An electron in a layer with image forces and a magnetic field: local-energy bounds

In effective atomic units, H = −½ d²/dz² − 0.25/z + 0.00125z² acts in the 1D continuum region 0 < z < 10, with ψ = 0 on both walls. The 1/z term is the attraction to an image charge. A magnetic field B = 0.05 lies in the plane of the walls, and the momentum along them centres its parabola at z = 0. Bound E, the lowest level, from both sides.

Bounds, including intermediate ones, are rounded outwards (lower ones down, upper ones up). Gaps and shortfalls come from the printed numbers.

The term 0.00125z² is at least 0. Removing the wall at z = 10 lowers every level, to the Coulomb level n = 1, so E ≥ −0.25²/(2·1²) = −0.03125. A share 0.8 of the kinetic energy holds −0.25/z above its level n = 1, −0.03125/0.8. The other 0.2 sees the empty cavity, whose lowest level exceeds 0.04934, so E ≥ 0.2·0.04934 − 0.03125/0.8 ≥ −0.02920. The tangent 0.25/z ≤ (1/8)/z² + 1/8 turns the empty cavity's Bessel order 1/2 into 0. That function's first positive zero exceeds 2.404, so E ≥ 2.404²/200 − 1/8 ≥ −0.09611.

Put z = 10x and write ψ = f(x). On 0 < x < 1,
  Hf = [−x f″ − (5 − 25x³)f]/(200x).
The boundary conditions are f(0) = 0 and f(1) = 0. If f > 0 inside, E lies between the extremes of the local energy e = Hf/f (Barta). For e to stay finite, f needs f″(0) = −5f′(0) and f″(1) = 0.

Degree 4 allows:
  f = x(1 − x)(6 − 9x + 4x²) = 6x − 15x² + 13x³ − 4x⁴,
  f′ = 6 − 30x + 39x² − 16x³,
  f″ = −30 + 78x − 48x²,
  200x·Hf = −3x² − 17x³ + 170x⁴ − 375x⁵ + 325x⁶ − 100x⁷,
  e = (−3 − 20x + 150x² − 225x³ + 100x⁴)/(1200 − 1800x + 800x²).
Expand both polynomials in x^j(1 − x)^(4 − j):
j | numerator | denominator | ratio
0 | −3 | 1200 | −0.0025
1 | −32 | 3000 | −0.0107
2 | 72 | 2600 | 0.0277
3 | 3 | 1000 | 0.0030
4 | 2 | 200 | 0.0100
The denominators are positive, so f has no other zero and e is a weighted mean of the ratios. Rows 1 and 2 prove −0.0107 ≤ E ≤ 0.0277. Subdivision sharpens that to −0.0037 ≤ E ≤ 0.0104, with e least near x = 0.11.

Degree 8 does better:
  f = x(1 − x)(20 − 30x + 10x² + 13x⁴ − 15x⁵ + 5x⁶) = 20x − 50x² + 40x³ − 10x⁴ + 13x⁵ − 28x⁶ + 20x⁷ − 5x⁸,
  f′ = 20 − 100x + 120x² − 40x³ + 65x⁴ − 168x⁵ + 140x⁶ − 40x⁷,
  f″ = −100 + 240x − 120x² + 260x³ − 840x⁴ + 840x⁵ − 280x⁶,
  200x·Hf = 10x² − 80x³ + 290x⁴ − 475x⁵ + 300x⁶ − 70x⁷ + 350x⁸ − 700x⁹ + 500x¹⁰ − 125x¹¹,
  e = (2 − 14x + 44x² − 51x³ + 9x⁴ − 5x⁵ + 65x⁶ − 75x⁷ + 25x⁸)/(800 − 1200x + 400x² + 520x⁴ − 600x⁵ + 200x⁶).
Expand both polynomials in x^j(1 − x)^(8 − j):
j | numerator | denominator | ratio
0 | 2 | 800 | 0.00250
1 | 2 | 5200 | 0.00038
2 | 2 | 14400 | 0.00014
3 | 31 | 22000 | 0.00141
4 | 64 | 20520 | 0.00312
5 | 23 | 12280 | 0.00187
6 | 16 | 4720 | 0.00339
7 | 3 | 1080 | 0.00278
8 | 0 | 120 | 0.00000
Rows 8 and 6 prove 0.00000 ≤ E ≤ 0.00339. Subdivision sharpens that to 0.00000 ≤ E ≤ 0.00250, with e least at x = 1.

The next level is Δ ≈ 0.158 higher. Polynomials fitted to flatten e about a numerical solution's energy, checked exactly, give:
degree | lower | upper | gap/Δ | seconds
6 | −0.0007 | 0.0036 | 0.027 | 0.009
8 | 0.00123 | 0.00155 | 0.0020 | 0.01
10 | 0.001378 | 0.001409 | 2.0e-4 | 0.01
12 | 0.00139332 | 0.00139390 | 3.7e-6 | 0.02
15 | 0.0013936046 | 0.0013936064 | 1.1e-8 | 0.03

At E ≈ 0.001394 the eigenfunction's series begins x − 2.5x² + 2.04x³ − 0.791x⁴ + 1.42x⁵, and f/20 begins x − 2.5x² + 2x³ − 0.5x⁴ + 0.65x⁵. The printed f of degree 8 has ⟨z⟩ ≈ 3.638, against 3.629 for the eigenfunction (both uncertified). Its bounds are 0.016 Δ apart, while its mean energy is only 6.9e-6 Δ above E (from unrounded values). The comparison bounds fall short of the best upper bound by 0.21 Δ (free atom), 0.19 Δ (shared kinetic energy) and 0.62 Δ (inverse-square tangent).

The lowest level of H + gz is concave in g, with slope ⟨z⟩. Local-energy bounds put it above 0.00175636 at g = 0.0001, above 0.00103049 at g = −0.0001 and below 0.00139361 at g = 0. The two chords give 3.6275 ≤ ⟨z⟩ ≤ 3.6312.